Exactly solvable pieces for the spin-1/2 Heisenberg model on a bond-depleted simple cubic lattice, J = (1, 1, 1)

Spins 1/2 sit on an infinite simple cubic lattice with 1/7 of its bonds removed. Its 3D cell has seven sites (A, B1 to B6), and B4(0,0,−1) is B4 shifted by (0,0,−1) cells. Each cell's 18 bonds form three symmetry classes:
class 1, J₁ = 1: B1–B2, B1–B3, B2–B5, B3–B4(0,0,−1), B4–B6, B5–B6(0,0,−1) (making hexagons)
class 2, J₂ = 1: B1–B4, B1–B5(1,1,1), B2–B3(0,−1,0), B2–B6, B3–B6(1,1,0), B4–B5(0,1,1) (making chains)
class 3, J₃ = 1: A–B1, A–B2(−1,0,0), A–B3(−1,0,0), A–B4(0,0,−1), A–B5, A–B6(−1,0,−1) (making six-arm stars)
H = Σ J Sᵢ·Sⱼ counts each bond once, with ħ = 1. Bound the ground-state energy per site, e.

Decimal bounds are rounded outwards (lower ones down, upper ones up). Gaps and percentages come from the printed numbers.

Let cₖ be the mean of ⟨S·S⟩ over class k. The classes have 6/7, 6/7 and 6/7 bonds per site, so e = (6/7)c₁ + (6/7)c₂ + (6/7)c₃. An operator inequality on a small piece, averaged over its symmetry copies, constrains c₁, c₂ and c₃ in any state. Minimizing e under such constraints gives a lower bound. A piece's sites are numbered as listed, and a sum of spins shares its letter with its quantum number.

Single bonds allow −3/4 ≤ c₁, c₂, c₃ ≤ 1/4, so e ≥ −27/14, with the optimum c = (−3/4, −3/4, −3/4).

Stars.
(a) On the five-arm star {B1, A, B2, B3, B4, B5(1,1,1)}, K = S₂+…+S₆ and T = S₁+K give S₁·K = (1/2)T(T+1) − (1/2)K(K+1) − 3/8, with minimum −7/4 at (K, T) = (5/2, 2) (next −5/4 at (3/2, 1), then −3/4 at (1/2, 0)). Its bonds 1–3, 1–4 (class 1), 1–5, 1–6 (class 2) and 1–2 (class 3) give 2c₁ + 2c₂ + c₃ ≥ −7/4, which the last optimum's −15/4 violates.
(b) On the six-arm star {A, B1, B5, B2(−1,0,0), B3(−1,0,0), B4(0,0,−1), B6(−1,0,−1)}, K = S₂+…+S₇ and T = S₁+K give S₁·K = (1/2)T(T+1) − (1/2)K(K+1) − 3/8, with minimum −2 at (K, T) = (3, 5/2) (next −3/2 at (2, 3/2), then −1 at (1, 1/2)). Its six bonds of class 3 give 6c₃ ≥ −2, which the last optimum's −9/2 violates.
By (a) and (b), e = (3/7)(2c₁ + 2c₂ + c₃) + (1/14)(6c₃) ≥ −3/4 − 1/7 = −25/28, now at c = (−1/4, −11/24, −1/3).

Complete multipartite pieces.
(c) On the square {A, B2, B1, B5} (opposite corners first), K = S₁+S₂, L = S₃+S₄ and T = K+L give K·L = (1/2)T(T+1) − (1/2)L(L+1) − (1/2)K(K+1), with minimum −2 at (K, L, T) = (1, 1, 0) (next −1 at (1, 1, 1)). Its bonds 2–3, 2–4 (class 1) and 1–3, 1–4 (class 3) give 2c₁ + 2c₃ ≥ −2, which the last optimum's −7/6 satisfies.
They gain nothing, as c = (−1/4, −11/24, −1/3) still satisfies both inequalities kept for these pieces. The other is 2c₁ + 2c₂ ≥ −2, from equal weights on the square {B1, B6, B2, B4} (opposite corners first).

Trial states give upper bounds.
Put B1, B5 and B6 down and A, B2, B3 and B4 up, reversing with each step along the first, second or third axis. Then 6 of 6, 6 of 6 and 6 of 6 bonds are antiparallel, so c = (−1/4, −1/4, −1/4) and e ≤ −9/14 < −0.6428.
On each antiparallel bond, with i up and j down, now apply exp(−2iθ SˣᵢSʸⱼ), and write s = sin θ, u = cos θ. These gates commute, and a partner of spin S shortens a site's mean spin by u^(2S). Summing 2S over a site's partners gives m = 6 (A) and 5 (B1, B2, B3, B4, B5, B6). With g = uᵐ⁻¹, a gated bond's ⟨S·S⟩ is multiplied by gᵢgⱼ + s(gᵢ + gⱼ):
  c₁ = −(1/4)u⁸ − (1/2)su⁴
  c₂ = −(1/4)u⁸ − (1/2)su⁴
  c₃ = −(1/4)u⁹ − (1/4)su⁴ − (1/4)su⁵
At s = 0.21, c ≈ (−0.30468, −0.30468, −0.29895) and e ≤ −0.7785.

Each row keeps the pieces above it, except in the last column. Gaps run from the exact fractions above to the −0.7785 of the gated state, relative to its magnitude.
pieces added | inequalities kept for these pieces (the strongest for each left side) | e ≥ | gap | e ≥ from these and single bonds
single bonds | 6 | −1.9286 | 148% | −1.9286
stars | 14 | −0.8929 | 15% | −0.8929
complete multipartite pieces | 2 | −0.8929 | 15% | −1.5000
The last column also rests on:
  for complete multipartite pieces, e = (6/7)c₂ + (3/7)(2c₁ + 2c₃) ≥ −9/14 − 6/7 = −3/2
Of the inequalities kept in all rows together, twelve aren't printed above, as no bound in the table needs them.

So −0.8929 ≤ e ≤ −0.7785. The gated state leaves slack 0.2323 in (a) and 0.2063 in (b). Multiplied by 3/7 and 1/14, that is 87% and 13% of the gap of 0.1144. With e ≤ −0.7785, single bonds and the lettered inequalities force c₁ ≤ 0.176; c₂ ≤ 0.092; −0.334 ≤ c₃ ≤ −0.066.

Varying J₂ alone also uses:
  2c₁ + c₃ ≥ −5/4, from equal weights on the three-arm star {B1, A, B2, B3}
  c₁ + 2c₂ + c₃ ≥ −3/2, from equal weights on the four-arm star {B1, A, B2, B4, B5(1,1,1)}
The bound is then a broken line:
J₂ | optimal c | e ≥
0 to 1 | (−11/24, −1/4, −1/3) | −19/28 − (3/14)J₂
1 to 2 | (−1/4, −11/24, −1/3) | −1/2 − (11/28)J₂